Consistent marginals for the spin-½ Heisenberg chain of linked triangles with a Dzyaloshinskii–Moriya term

Each cell n ∈ ℤ has spins aₙ, bₙ and cₙ of length ½ (ħ = 1), and

H = Σₙ [aₙ·bₙ + bₙ·cₙ + aₙ·cₙ − 0.25 cₙ·aₙ₊₁ + aᶻₙbˣₙ − aˣₙbᶻₙ + bᶻₙcˣₙ − bˣₙcᶻₙ + aᶻₙcˣₙ − aˣₙcᶻₙ].

Bound the ground-state energy per cell, e, by requiring a cluster's density matrix to look translation invariant.

Gaps and percentages come from the printed, rounded numbers, unless stated otherwise.

On the consecutive sites a₁, b₁, c₁, a₂, b₂, c₂, a₃ (written a₁…a₃), sharing each term equally among its copies gives

K = (1/2) (a₁·b₁ + a₂·b₂ + b₁·c₁ + b₂·c₂ + a₁·c₁ + a₂·c₂ + aᶻ₁bˣ₁ − aˣ₁bᶻ₁ + aᶻ₂bˣ₂ − aˣ₂bᶻ₂ + bᶻ₁cˣ₁ − bˣ₁cᶻ₁ + bᶻ₂cˣ₂ − bˣ₂cᶻ₂ + aᶻ₁cˣ₁ − aˣ₁cᶻ₁ + aᶻ₂cˣ₂ − aˣ₂cᶻ₂) − (1/8) (c₁·a₂ + c₂·a₃),

whose translates add up to H. The lowest of the 128 levels of K is −1.29486. So e ≥ −1.29486 (bounds are verified and rounded outwards). Averaged over translations, the true state has the same reduced density matrix (marginal) on a₁…a₂ and a₂…a₃, and minimizing ⟨K⟩ under that condition raises the bound to −1.29324. To see what matters, each row below requires one more operator to have the same mean on all its copies in the cluster. Each was picked for its gain and simplicity, from up to 13 tried at that step. Any last rows that gained almost nothing are left out.

operator | copies' means in the previous optimal density matrix | e ≥ | part of the full gain so far | lost if only this row is dropped (from unrounded values)
cₙ·aₙ₊₁ | 0.161, 0.213 | −1.29375 | 69% | 44%
bᶻₙcˣₙ − bˣₙcᶻₙ | −0.327, −0.340 | −1.29353 | 82% | 8%
aᶻₙbˣₙ − aˣₙbᶻₙ | −0.340, −0.336 | −1.29349 | 85% | 11%
aₙ·cₙ | −0.404, −0.402 | −1.29334 | 94% | 10%
aₙ·bₙ | −0.100, −0.093 | −1.29333 | 94% | 1%
cʸₙaʸₙ₊₁ | −0.012, −0.015 | −1.29332 | 95% | 0.6%

The multipliers of these conditions add terms that cancel between translates. Rounded, they give the certificate

K′ = 0.495 a₁·b₁ + 0.505 a₂·b₂ + 0.5 b₁·c₁ + 0.5 b₂·c₂ + 0.383 a₁·c₁ + 0.617 a₂·c₂ − 0.167 c₁·a₂ − 0.083 c₂·a₃ + 0.227 (aᶻ₁bˣ₁ − aˣ₁bᶻ₁) + 0.773 (aᶻ₂bˣ₂ − aˣ₂bᶻ₂) + 0.267 (bᶻ₁cˣ₁ − bˣ₁cᶻ₁) + 0.733 (bᶻ₂cˣ₂ − bˣ₂cᶻ₂) + 0.5 (aᶻ₁cˣ₁ − aˣ₁cᶻ₁) + 0.5 (aᶻ₂cˣ₂ − aˣ₂cᶻ₂) + 0.006 cʸ₁aʸ₂ − 0.006 cʸ₂aʸ₃.

The lowest of the 128 levels of K′ is −1.29333. So e ≥ −1.29333. The last row's −1.29332 uses the multipliers before rounding, and the full −1.29324 uses all the conditions, in separate certificates.

Matrix-product states of bond dimension χ give e ≤ −1.280 (χ = 2), −1.2847 (χ = 4), −1.2853 (χ = 8) and −1.2854 (χ = 16 to 32). The best product state found has −0.8125, so the correlation energy is about 0.4729. The table's three lower bounds impose no condition, equal means for the terms of H, and equal marginals. The gap from the third to −1.2854 is given relative to the correlation energy.

best cluster tried of each length | states | no condition | terms of H | marginals | gap | time
a₁…a₂ | 16 | −1.3125 | −1.3125 | −1.3125 | 5.7% | 0.02 s
a₁…b₂ | 32 | −1.671 | −1.303 | −1.301 | 3.3% | 0.03 s
b₁…a₃ | 64 | −1.692 | −1.301 | −1.301 | 3.3% | 0.05 s
a₁…a₃ | 128 | −1.29486 | −1.29331 | −1.29324 | 1.7% | 0.2 s
a₁…b₃ | 256 | −1.524 | −1.29331 | −1.2925 | 1.5% | 2 s

Hence −1.2925 ≤ e ≤ −1.2854. The lower bound comes from the marginals on a₁…b₃, by a separate certificate that is not printed. On a₁…b₃, operators outside H close 10% of the gap left at −1.29331.

uncertified mean | optimum on 7 spins | on 8 | trial state
aₙ·bₙ | −0.094 | −0.096 | −0.090
bₙ·cₙ | −0.085 | −0.087 | −0.090
aₙ·cₙ | −0.403 | −0.399 | −0.401
cₙ·aₙ₊₁ | 0.180 | 0.177 | 0.152
aᶻₙbˣₙ − aˣₙbᶻₙ | −0.338 | −0.339 | −0.336
bᶻₙcˣₙ − bˣₙcᶻₙ | −0.334 | −0.335 | −0.336
aᶻₙcˣₙ − aˣₙcᶻₙ | 0.006 | 0.008 | 0.006
cʸₙaʸₙ₊₁ | −0.014 | −0.013 | −0.005

The optimum has entropy 1.00 bits on a₁…a₃ but 1.52 on a₁…a₂, a drop that no translation-invariant state can have. On a₁…b₃ the drop is 0.76 bits.

With coefficient g on O = aᶻₙbˣₙ − aˣₙbᶻₙ + bᶻₙcˣₙ − bˣₙcᶻₙ + aᶻₙcˣₙ − aˣₙcᶻₙ, equal marginals within a₁…b₃ and freshly optimized trial states with χ ≤ 16 give:

g | e ≥ | e ≤ | product state | gap | ⟨O⟩ at the optimum | in the trial state
0.25 | −0.8805 | −0.8740 | −0.5024 | 1.7% | −0.399 | −0.396
0.5 | −0.9946 | −0.9878 | −0.5886 | 1.7% | −0.511 | −0.510
1 | −1.2925 | −1.2854 | −0.8125 | 1.5% | −0.666 | −0.666
1.5 | −1.6479 | −1.6406 | −1.0794 | 1.3% | −0.747 | −0.747
2 | −2.0331 | −2.0257 | −1.3685 | 1.1% | −0.790 | −0.789